Casimir inequalities for a spin-½ Heisenberg strip with four sites, one square and two pendant spins per cell

Each cell n ∈ ℤ has spins aₙ, bₙ, cₙ and dₙ of length ½ (ħ = 1), and

H = Σₙ [2 (aₙ·bₙ + cₙ·dₙ + bₙ·bₙ₊₁ + cₙ·cₙ₊₁) + bₙ·cₙ].

Bound the ground-state energy per cell, e, in exact rationals by adding angular momenta.

Bounds and percentage ranges are rounded outwards (lower ends down, upper ends up). The gap and percentages come from the printed bounds.

Averaged over n, let x = ⟨aₙ·bₙ + cₙ·dₙ⟩/2, y = ⟨bₙ·cₙ⟩ and z = ⟨bₙ·bₙ₊₁ + cₙ·cₙ₊₁⟩/2, so that e = 4x + y + 4z. A block here is two groups of spins, with one coupling inside each and one between them. The pairs in a group of total length A add up to [A(A + 1) − Σs(s + 1)]/2, and groups of lengths A ≥ B have a scalar product in [−B(A + 1), AB]. A block's lowest level, averaged over its images under the lattice's symmetries, is a linear inequality on the means, and a linear program combines these.

Single bonds give x ≥ −3/4, y ≥ −3/4 and z ≥ −3/4, so e ≥ −3 − 3/4 − 3 = −27/4 = −6.75.

Blocks of three spins:
- b₁·(a₁ + c₁) ≥ −½×(1 + 1), so x + y ≥ −1 (the last optimum had −3/2).
- b₂·(b₁ + a₂) ≥ −½×(1 + 1), so x + z ≥ −1 (was −3/2).
- b₁·(c₁ + b₂) ≥ −½×(1 + 1), so y + z ≥ −1 (was −3/2).
Then e = (1/2)(x + y) + (7/2)(x + z) + (1/2)(y + z) ≥ −1/2 − 7/2 − 1/2 = −9/2 = −4.5. An optimal point is x = −1/2, y = −1/2, z = −1/2.

Blocks of four spins:
- b₂·(b₁ + a₂ + b₃) ≥ −½×(3/2 + 1), so x + 2z ≥ −5/4 (was −3/2).
Then e = (x + y) + 2(x + z) + (x + 2z) ≥ −1 − 2 − 5/4 = −17/4 = −4.25. An optimal point is x = −3/4, y = −1/4, z = −1/4. Such blocks of five or six gain nothing in x, y and z alone.

All two-group blocks of up to six among nine consecutive spins (ordered a₁, b₁, c₁, d₁, a₂, …), with 16 unknowns, stay at −17/4.

From above, take products of blocks in which two groups at full length are coupled to their least total spin. The projection theorem gives the moments, and a bond between blocks has their product. Periods of 1 and 2 cells were searched.
- Single spins, repeated every two cells: point a₁, c₁, b₂, d₂ up and b₁, d₁, a₂, c₂ down. Then x = −1/4, y = −1/4 and z = −1/4, so e ≤ −9/4 = −2.25.
- Pairs, repeated every cell: couple a₁ with b₁ to a singlet, so that ⟨a₁·b₁⟩ = −3/4; likewise c₁ with d₁. Then x = −3/4, y = 0 and z = 0, so e ≤ −3.
- Up to five spins: nothing lower was found.

Numerically, weighted clusters of 13 spins certify e ≥ −3.586 (0.5 s for the best cluster tried), and a matrix-product state of bond dimension 32 certifies e ≤ −3.498 (1 s). The gap between the rational bounds −17/4 and −3 is 1.25, about 36% of |e| ≈ 3.498. By the numerical bounds, the rational lower bound's own error is 53 to 61% of that gap.

The matrix-product state has x = −0.618, y = −0.125 and z = −0.225 (uncertified). Its excess over −17/4 is the sum of each inequality's slack times its multiplier:

inequality | slack | multiplier | product
x + y ≥ −1 | 0.257 | 1 | 0.257
x + z ≥ −1 | 0.157 | 2 | 0.314
x + 2z ≥ −5/4 | 0.182 | 1 | 0.182

These products, from the rounded means, add up to 0.753.

With coupling J on the x and z bonds, e = 2Jx + y + 2Jz. Other blocks then matter too:
- b₁·(a₁ + c₁ + b₂) ≥ −½×(3/2 + 1), so x + y + z ≥ −5/4.

J | optimal x, y, z | e ≥
0 to 1/2 | −1/4, −3/4, −1/4 | −3/4 − J
1/2 to 4 | −3/4, −1/4, −1/4 | −1/4 − 2J